A one-dimensional cluster A₂BC with contact forces

The real line holds two bosons A of mass 1, one particle B of mass 1 and one particle C of mass 9. H = Σpᵢ²/2mᵢ + Σgᵢⱼδ(xᵢ − xⱼ) over six pairs (ħ = 1), where g(AA) = 1, g(AB) = −4, g(AC) = −1 and g(BC) = 0. Is A₂BC stable, and where is the bottom E of its spectrum?

Decimal bounds, including those on the margin of stability, are rounded outwards (lower ones down, upper ones up). Percentages come from the printed bounds.

A pair of reduced mass μ has the cusp exp(−κ|x|), with κ = −μg: κ(AA) = −1 × 1/2 = −1/2, κ(AB) = 4 × 1/2 = 2, κ(AC) = 1 × 9/10 = 9/10 and κ(BC) = 0 × 9/10 = 0. So AB is bound at −½ × 2 × 4 = −4 and AC is bound at −½ × 9/10 × 1 = −9/20.

Hall–Post: the internal kinetic energy is the sum of the pairs' relative ones with weights (mᵢ + mⱼ)/12, and each weight divides that pair's energy. Dropping the AA repulsion leaves E ≥ −2 × 4/(1/6) − 2 × (9/20)/(5/6) = −1227/25 = −49.0800.

Barta: E is at least the least Hψ/ψ of any positive ψ. The product ψ of the six cusps cancels every δ, and decays in each gap at the rate a = Σκ of the pairs spanning it. With vᵢ = −∂ᵢ ln ψ/mᵢ, the six orderings up to reflection have
ordering | a | v | Hψ/ψ = −Σ½mv² | probability
AABC | 12/5, 29/5, 9/5 | −12/5, −17/5, 4, 1/5 | −72/25 − 289/50 − 8 − 9/50 = −421/25 | 60/493
AACB | 12/5, 29/5, 4 | −12/5, −17/5, 1/5, 4 | −72/25 − 289/50 − 9/50 − 8 = −421/25 | 27/493
ABAC | 12/5, 12/5, 9/5 | −12/5, 0, 3/5, 1/5 | −72/25 − 9/50 − 9/50 = −81/25 | 5/17
ABCA | 12/5, 12/5, 12/5 | −12/5, 0, 0, 12/5 | −72/25 − 72/25 = −144/25 | 15/68
ACAB | 12/5, 12/5, 4 | −12/5, 0, −8/5, 4 | −72/25 − 32/25 − 8 = −304/25 | 9/68
BAAC | 4, 12/5, 9/5 | −4, 8/5, 3/5, 1/5 | −8 − 32/25 − 9/50 − 9/50 = −241/25 | 3/17
The least value, in AABC and AACB, proves E ≥ −421/25 = −16.8400. The probabilities go as 1/Πa, and averaging gives E ≤ −723/85 ≤ −8.5058.

The v need not be a gradient. Squaring ∂ᵢ + mᵢvᵢ proves E ≥ −max Σ½mv² whenever the separation speeds of two neighbours, before and after their exchange, add up to at least −2g: −2 for AA, 8 for AB, 2 for AC and 0 for BC. The optimum rounds to this, with v reversed and negated in mirror images.
ordering | v | Σ½mv²
AABC | −1.77, −2.77, 2.81, 0.19 | 9.5134
AACB | −1.76, −2.76, 0.19, 2.81 | 9.4681
ABAC | −3.81, −1.16, 1.26, 0.41 | 9.4811
ABCA | −3.25, 0.04, 0.04, 2.89 | 9.4653
ACAB | −2.07, −0.07, −1.02, 3.69 | 9.49275
BAAC | −4.07, 1.28, 0.28, 0.28 | 9.49365
In ABCA, for instance, AB has 3.29 + 4.71 = 8 with BACA, BC has 0 + 0 = 0 with ACBA and CA has 2.85 − 0.85 = 2 with ABAC. Hence E ≥ −9.5134.

For an upper bound, let the rate in a gap depend freely on the two groups that it separates: a = 2.7 for A–ABC, 3.9 for B–A₂C, 2.5 for C–A₂B, 5.4 for A₂–BC and 3.2 for AB–AC.
ordering | probability | v | Σ½mv² | contacts Σga
AABC | 0.1400 | −2.7, −2.7, 2.9, 5/18 | 11.84 | 2.7 − 21.6 = −18.9
AACB | 0.0898 | −2.7, −2.7, 1/6, 3.9 | 15.02 | 2.7 − 5.4 = −2.7
ABAC | 0.2363 | −2.7, −0.5, 0.7, 5/18 | 4.362 | −10.8 − 12.8 − 2.5 = −26.1
ABCA | 0.2188 | −2.7, −0.5, 1/18, 2.7 | 7.429 | −10.8 − 2.7 = −13.5
ACAB | 0.1515 | −2.7, −1/18, −0.7, 3.9 | 11.51 | −2.7 − 3.2 − 15.6 = −21.5
BAAC | 0.1636 | −3.9, 0.7, 0.7, 5/18 | 8.442 | −15.6 + 3.2 − 2.5 = −14.9
The unrounded entries give E ≤ −8.9176, and sums of 3, 8 and 24 such functions, with identical particles told apart and then symmetrized, give −9.0114, −9.0897 and −9.1320 (1.3 s).

Against E ≤ −9.1320, relative gaps are 437% for Hall–Post, 84% for Barta and 3.9% for the unrounded v, whose bound is −9.4862 (80 ms). Dropping the AA repulsion lowers that to −10.593. Uncertified, the optimum's multipliers (and the trial state) give probability 0.210 (0.214) to ABCA, 0.164 (0.213) to ABAC and 0.185 (0.175) to ACAB, the trial state's three likeliest orderings, while ⟨δ⟩ is 0.94 (1.08) for AA, 2.12 (2.04) for AB, 1.48 (1.49) for AC and 1.29 (1.38) for BC.

The same bound on the fragments gives thresholds of at least −7.6951 for C + A₂B, at least −4.7330 for A + ABC, −89/20 for AB + AC, at least −0.6464 for B + A₂C and 0 for A₂ + BC. So A₂BC is stable, by at least 1.4369, or about 16% of |E|.